Four estimates tested against bounds for atoms coupled to cavities on a graph of seven sites and twelve bonds

The bonds ⟨ij⟩ are 1–2, 1–3, 2–4, 2–5, 2–6, 3–4, 3–5, 3–6, 4–5, 4–6, 5–7, 6–7. N bosonic excitations hop by −Σ t(bᵢ†bⱼ + bⱼ†bᵢ). On sites 1 and 7 a two-level atom holds at most one, at energy δ, and elsewhere a cavity holds any number, at energy 0. On which side of the lowest eigenvalue E₀ do the usual estimates from three moments of a state φ fall?
  (a) N = 2; t = 1; δ = 0; φ is built from a configuration of lowest energy
  (b) N = 2; t = 1; δ = 4; φ is built from a configuration of lowest energy

Bounds are rounded outwards (lower ones down, upper ones up), while estimates and Ritz values are rounded to the nearest. Percentages come from the rounded numbers as printed.

(a) Use the symmetric wavefunction ψ of the N positions, labelled by the sites' occupations. A hop from a site with n bosons then carries a factor n. No off-diagonal element is positive, so by Perron–Frobenius some ground state is nonnegative and has every symmetry. Up to the site permutations (1 7)(2 5 3 6) and (2 3), the amplitudes (with their weights) are ψ₁ on 1100000 (8), ψ₂ on 1001000 (4), ψ₃ on 1000100 (8), ψ₄ on 1000001 (2), ψ₅ on 0200000 (4), ψ₆ on 0110000 (4), ψ₇ on 0101000 (8), ψ₈ on 0100100 (8), ψ₉ on 0002000 (1). The weight w counts the configurations that share an amplitude, times N!/Π nᵢ!. H is symmetric for the squared norm Σ wψ², and ⟨H⟩ = Σ wψ(Hψ)/Σ wψ². On the amplitudes, H acts as
  (Hψ)₁ = −ψ₂ − 2ψ₃ − ψ₅ − ψ₆
  (Hψ)₂ = −2ψ₁ − 2ψ₃ − 2ψ₇
  (Hψ)₃ = −2ψ₁ − ψ₂ − ψ₄ − 2ψ₈
  (Hψ)₄ = −4ψ₃
  (Hψ)₅ = −2ψ₁ − 2ψ₇ − 4ψ₈
  (Hψ)₆ = −2ψ₁ − 2ψ₇ − 4ψ₈
  (Hψ)₇ = −ψ₂ − ψ₅ − ψ₆ − 2ψ₇ − 2ψ₈ − ψ₉
  (Hψ)₈ = −2ψ₃ − 2ψ₅ − 2ψ₆ − 2ψ₇
  (Hψ)₉ = −8ψ₇

φ = (1, 0, 0, 0, 0, 0, 0, 0, 0) has Hφ = (0, −2, −2, 0, −2, −2, 0, 0, 0) and H²φ = (10, 4, 2, 8, 0, 0, 6, 12, 0). Its means of H, H² and H³ are 0/8, 80/8, −64/8, so its energy is η = 0, with variance σ² = 10 and third central moment κ = −8. In the span of φ and Hφ, the Ritz values are η + y ± √(y² + σ²) with y = κ/(2σ²), here −2/5 ± √(4/25 + 10) ≈ −3.587, 2.787, and φ's squared overlap with the lower state is p = [1 + y/√(y² + σ²)]/2 ≈ 0.437.

For any positive ψ, the lowest level is a weighted average of the entry-by-entry ratios Hψ/ψ, as the overlap of ψ with that nonnegative ground state shows. So the least ratio is a lower bound (Barta), while ⟨H⟩ is an upper bound. ψ = (19, 22, 20, 11, 37, 37, 41, 37, 45) gives Hψ = (−136, −160, −145, −80, −268, −268, −297, −270, −328), with ratios of about −7.16, −7.27, −7.25, −7.27, −7.24, −7.24, −7.24, −7.30, −7.29. The least gives E₀ ≥ −270/37 ≥ −7.2973, and ⟨H⟩ = (−20672 − 14080 − 23200 − 1760 − 39664 − 39664 − 97416 − 79920 − 14760)/(2888 + 1936 + 3200 + 242 + 5476 + 5476 + 13448 + 10952 + 2025) ≤ −7.2549.

Hence −7.2973 ≤ E₀ ≤ −7.2549, a gap of 0.58% of the trial energy's depth below the best unsymmetrized configuration (at 0). Numerically (uncertified) E₀ ≈ −7.2551, so the lower bound has over 99% of the slack.

Set against that enclosure, the estimates from φ (with the Ritz values and p unrounded) are
  Weinstein, η − σ: −3.162, above E₀
  Temple, η − σ²/(β − η) with the upper Ritz value for β: −3.587, above E₀
  Davidson, which multiplies the lower Ritz value's gain on η by 2 − p: −5.606, above E₀
  connected moments, η − σ⁴/κ: 12.500, above E₀
Temple's formula has returned the lower Ritz value, an upper bound: it needs a β that is at most the second level. Weinstein's interval η ± σ always holds some level, but here not the lowest.

(b) Now
  (Hψ)₁ = 4ψ₁ − ψ₂ − 2ψ₃ − ψ₅ − ψ₆
  (Hψ)₂ = −2ψ₁ + 4ψ₂ − 2ψ₃ − 2ψ₇
  (Hψ)₃ = −2ψ₁ − ψ₂ + 4ψ₃ − ψ₄ − 2ψ₈
  (Hψ)₄ = −4ψ₃ + 8ψ₄
  (Hψ)₅ = −2ψ₁ − 2ψ₇ − 4ψ₈
  (Hψ)₆ = −2ψ₁ − 2ψ₇ − 4ψ₈
  (Hψ)₇ = −ψ₂ − ψ₅ − ψ₆ − 2ψ₇ − 2ψ₈ − ψ₉
  (Hψ)₈ = −2ψ₃ − 2ψ₅ − 2ψ₆ − 2ψ₇
  (Hψ)₉ = −8ψ₇

φ = (0, 0, 0, 0, 1, 0, 0, 0, 0) has Hφ = (−1, 0, 0, 0, 0, 0, −1, −2, 0) and H²φ = (−4, 4, 6, 0, 12, 12, 6, 2, 8). Its means of H, H² and H³ are 0/4, 48/4, −48/4, so η = 0, with σ² = 12 and κ = −12. The Ritz values are −1/2 ± √(1/4 + 12) ≈ −4.000, 3.000, and p ≈ 0.429.

ψ = (10, 12, 10, 3, 36, 36, 42, 36, 49) gives Hψ = (−64, −76, −67, −16, −248, −248, −289, −248, −336), with ratios of about −6.4, −6.33, −6.7, −5.33, −6.89, −6.89, −6.88, −6.89, −6.86. The least gives E₀ ≥ −62/9 ≥ −6.8889, and ⟨H⟩ = (−5120 − 3648 − 5360 − 96 − 35712 − 35712 − 97104 − 71424 − 16464)/(800 + 576 + 800 + 18 + 5184 + 5184 + 14112 + 10368 + 2401) ≤ −6.8615.

Hence −6.8889 ≤ E₀ ≤ −6.8615, a gap of 0.40% of the trial energy's depth below the best unsymmetrized configuration (at 0). Numerically E₀ ≈ −6.8628, so the lower bound has 95% of the slack.

Set against that enclosure, the estimates from φ (with the Ritz values and p unrounded) are
  Weinstein: −3.464, above E₀
  Temple: −4.000, above E₀
  Davidson: −6.286, above E₀
  connected moments: 12.000, above E₀